Temple's bound with a proved gap for heptafulvene in the Hubbard model

The molecule is C₈H₈, with the SMILES C=C1C=CC=CC=C1. Its eight carbons, numbered in that order, have one π orbital each, and the eight bonds are 1–2–…–8 and 2–8. The Hamiltonian is H = −t Σ hᵢⱼ + U Σ nᵢ↑nᵢ↓, where hᵢⱼ = Σσ (c†ᵢσ cⱼσ + h.c.) hops along a bond. Here t = 1 and U = 0.75, so energies are in units of t.

With eight π electrons and total spin 0, this finite lattice model has 1,764 multiplets, with energies E₀ ≤ E₁ ≤ …. We bound E₀ from both sides, using only products of the Hamiltonian with vectors.

Bounds are rounded outwards: lower ones (including Temple's ρ) down, and upper ones (the mean energies) up. Differences and percentages come from the printed numbers.

Temple's inequality says that a state with mean energy m and variance σ² gives E₀ ≥ m − σ²/(ρ − m), provided that m < ρ ≤ E₁. It follows from ⟨(H − E₀)(H − ρ)⟩ ≥ 0. A Ritz value for E₁ is an upper bound, so it can't serve as ρ. But the repulsion is positive, so no level Eⱼ falls as U grows, and at U = 0 all are known. The Hückel levels are −2.0912, −1.4427, −1.2470, −0.2163, 0.4450, 0.7764, 1.8019 and 1.9738. Listing their occupations from the lowest up, the free singlets begin:

level | occupations | energy
E₀ | 2222 | −9.9944
E₁ | 22211 | −9.3331
E₂ | 222101 | −9.0017
E₃ | 22202 | −8.6718
E₄ | 222011 | −8.3404
E₅ | 22121 | −8.3024
E₆ | 21221 | −8.1067

The free E₁ gives ρ = −9.334, but at U = 0.75 the best trial state has m = −8.5648643, which is above it. So start from E₆ ≥ −8.107 and raise U in steps, with the start and the steps planned from the numerical low spectrum up to the final U. Eⱼ ≥ x means that at most j levels lie below x, so finding i of them in a window under x leaves at most j − i below the window, there and at all larger U. Residuals verify each value to 10⁻⁴ (0.02 s in all, without the planning).

U | known | eigenvalues found below that | conclusion
0.05 | E₆ ≥ −8.107 | −8.1944, −8.2392 | E₄ ≥ −8.240
0.2 | E₄ ≥ −8.240 | −8.2476 | E₃ ≥ −8.248
0.35 | E₃ ≥ −8.248 | −8.2680 | E₂ ≥ −8.269
0.5 | E₂ ≥ −8.269 | −8.3567 | E₁ ≥ −8.357

So ρ = −8.357 is valid at U = 0.75, whereas such a chain from E₃ or E₄ is estimated to end near −8.74 or −8.45. The trial states are Lanczos vectors grown from the free ground singlet, which has Σ⟨nᵢ↑nᵢ↓⟩ = 0.4294 + 0.2383 + 2×0.2219 + 2×0.2312 + 2×0.2269 = 2.0277, and so m ≈ −9.9944 + 0.75×2.0277. The tridiagonal matrix begins with −8.47, −3.33, −3.04, −0.55, −0.04 on its diagonal and 0.63, 1.85, 3.13, 4.07 beside it. Lehmann's bound is Temple's for the vector of the same Krylov space that makes it highest. Widths are shares of the 0.0919 that m gains in all.

Lanczos steps | m ≥ E₀ | σ² | ρ − m | Temple | width | Lehmann | width
0 | −8.473 | 0.394 | 0.116 | −11.9 | 3729% | −11.9 | 3729%
1 | −8.549 | 0.0486 | 0.192 | −8.81 | 284% | −8.78 | 251%
2 | −8.558 | 0.0199 | 0.201 | −8.658 | 109% | −8.626 | 74%
3 | −8.562 | 0.00911 | 0.205 | −8.607 | 49% | −8.589 | 29%
4 | −8.5638 | 0.00425 | 0.2068 | −8.585 | 23% | −8.576 | 13%
6 | −8.56468 | 0.000838 | 0.20768 | −8.5688 | 4.5% | −8.5669 | 2.4%
8 | −8.564842 | 0.000139 | 0.207842 | −8.56552 | 0.74% | −8.56522 | 0.41%
10 | −8.5648643 | 0.0000162 | 0.2078643 | −8.564943 | 0.086% | −8.564914 | 0.054%

Taking E₀ ≈ −8.5648643, after one step the upper bound is off by 0.016 and Temple's by 0.25. The inequality allows the admixed states to sit at ρ, 0.208 above E₀, while their typical excitation energy σ²/(m − E₀) is 0.0486/0.016 ≈ 3.0. The numerical E₁ ≈ −7.899 in place of ρ would narrow Temple's last bracket by a factor of 3.20. Temple's last bound is −8.564943, and Lehmann's best gives −8.564914 ≤ E₀ ≤ −8.5648643. This singlet is nondegenerate, with the next at least 0.2078643 higher.